When do the charges 3 and −4 bind the state (0,0,1)?

An electron in ℝ³ has H = −½Δ − 3/r_A + 4/r_B in atomic units, with A and B fixed R apart. In ξ = (r_A+r_B)/R and η = (r_B−r_A)/R, that state has axial angular momentum m = 1, no node in ξ and no node in η. We enclose the critical distance R* beyond which its energy E is negative.

Bounds are rounded outwards (lower ones down, upper ones up). Gaps and percentages come from the printed bounds, and the last table's shares are rounded down.

Far apart it is A's n = 2 parabolic state with n₁ = 0 and n₂ = 0, and E ≈ −9/8 + 4/R, whose first two terms cancel at R = 32/9. By scaling, a level once bound stays so as R grows. At zero energy, 2r_Ar_B·H splits into X = −∂(ξ²−1)∂ + 1/(ξ²−1) + Rξ and Y = −∂(1−η²)∂ + 1/(1−η²) − 7Rη. The state is bound exactly when X's lowest eigenvalue α and Y's lowest β have α + β < 0.
Put κ² = 2R and x = κ(ξ−1). Expand in Laguerre functions, f = √x e^(−x/2) Σ cₖLₖ⁽¹⁾(x), whose squared norms go as the binomials C(k+1,1). X is the diagonal κ(2k+2) + κ²/2 + ¼, plus D†D with D = x d/dx + ½, minus 0.5κ/(x+2κ). D†D is a sum of squares, Σ ¼C(k+1,1)[k·cₖ₋₁ − (k+2)cₖ₊₁]². The last term is −1/4 plus more squares, since f²x/(x+2κ) is the minimum of (f−d)² + xd²/(2κ) over a second series d with coefficients dₖ. On series Σ (2l+1)uₗPₗ⁽¹⁾(η) of associated Legendre functions, Y has the form Σ C(l+1,2)[(2l+1)(l²+l−7R)uₗ² + 7R(l+2)(uₗ−uₗ₊₁)²]. Dropping squares lowers every eigenvalue, setting coefficients to zero raises it, and the negative pivots of Gaussian elimination count a form's negative eigenvalues. Forms are shown rounded, but their pivots come from the exact ones.

Take κ = 2.4, so R = 2.88, and drop the squares that reach k ≥ 3 or l ≥ 7. X − 8 leaves a tail ≥ 14.0 and
−0.32c₀² + 8.96c₁² + 27.84c₂² + 0.25(2c₁)² + 0.5(c₀ − 3c₂)² + 0.25(c₀ − d₀)² + 0.5(c₁ − d₁)² + 0.75(c₂ − d₂)² + 0.1042(d₀ − d₁)² + 0.3125(d₁ − d₂)²,
with the pivots 0.354 (d₀), 0.254 (c₀), 0.865 (d₁), 10.2 (c₁), 0.946 (d₂), 23.1 (c₂), so α ≥ 8. Y + 8 leaves a tail ≥ 43.8 and this matrix:
l | diagonal | to l+1 | pivot
1 | 30 | −60.48 | 30.0
2 | 210 | −241.9 | 88.1
3 | 840 | −604.8 | 175
4 | 2520 | −1210 | 436
5 | 6270 | −2117 | 2911
6 | 10263 | – | 8724
With no negative pivot, β ≥ −8, so R* ≥ 2.88.

Take κ = 2.5, so R = 3.125, and zero the coefficients with k ≥ 3 or l ≥ 7. X − 9 leaves the form
−0.875c₀² + 8.25c₁² + 27.38c₂² + 0.25(2c₁)² + 0.5(c₀ − 3c₂)² + 0.75(2c₁)² + (3c₂)² + 0.25(c₀ − d₀)² + 0.5(c₁ − d₁)² + 0.75(c₂ − d₂)² + 0.1(d₀ − d₁)² + 0.3(d₁ − d₂)² + 0.6d₂²,
with the pivots 0.350 (d₀), −0.304 (c₀), 0.888 (d₁), 12.5 (c₁), 1.55 (d₂), 48.6 (c₂), so α < 9. Y + 9 leaves this matrix:
l | diagonal | to l+1 | pivot
1 | 33 | −65.63 | 33.0
2 | 225 | −262.5 | 94.5
3 | 882 | −656.3 | 153
4 | 2610 | −1313 | −208
5 | 6435 | −2297 | 14698
6 | 13923 | – | 13564
With one negative pivot, β < −9, so R* < 3.125.

With R tuned, longer cuts close in on R*:
Laguerre terms | Legendre terms | R* ≥ | R* < | gap/R* | time
2 | 2 | 1.42 | 5.07 | 123% | 6 ms
2 | 4 | 2.68 | 3.01 | 11% | 6 ms
3 | 6 | 2.9568 | 2.9630 | 0.21% | 8 ms
4 | 6 | 2.9572 | 2.9629 | 0.19% | 9 ms
6 | 6 | 2.96148 | 2.96220 | 0.024% | 10 ms
9 | 8 | 2.9621090 | 2.9621104 | 4.7×10⁻⁵% | 20 ms
The estimate 32/9 was 20% too large.

Past 2.96, separation at E < 0 encloses the energy:
R | E | share of −9/8, at least | large-R series
3.3 | [−0.0725, −0.0724] | 6.4% | 0.0871
3.9 | [−0.193, −0.192] | 17% | −0.0994
4.7 | [−0.325, −0.324] | 28% | −0.274
5.9 | [−0.471, −0.470] | 41% | −0.447
8.9 | [−0.682, −0.681] | 60% | −0.676
15 | [−0.860, −0.859] | 76% | −0.858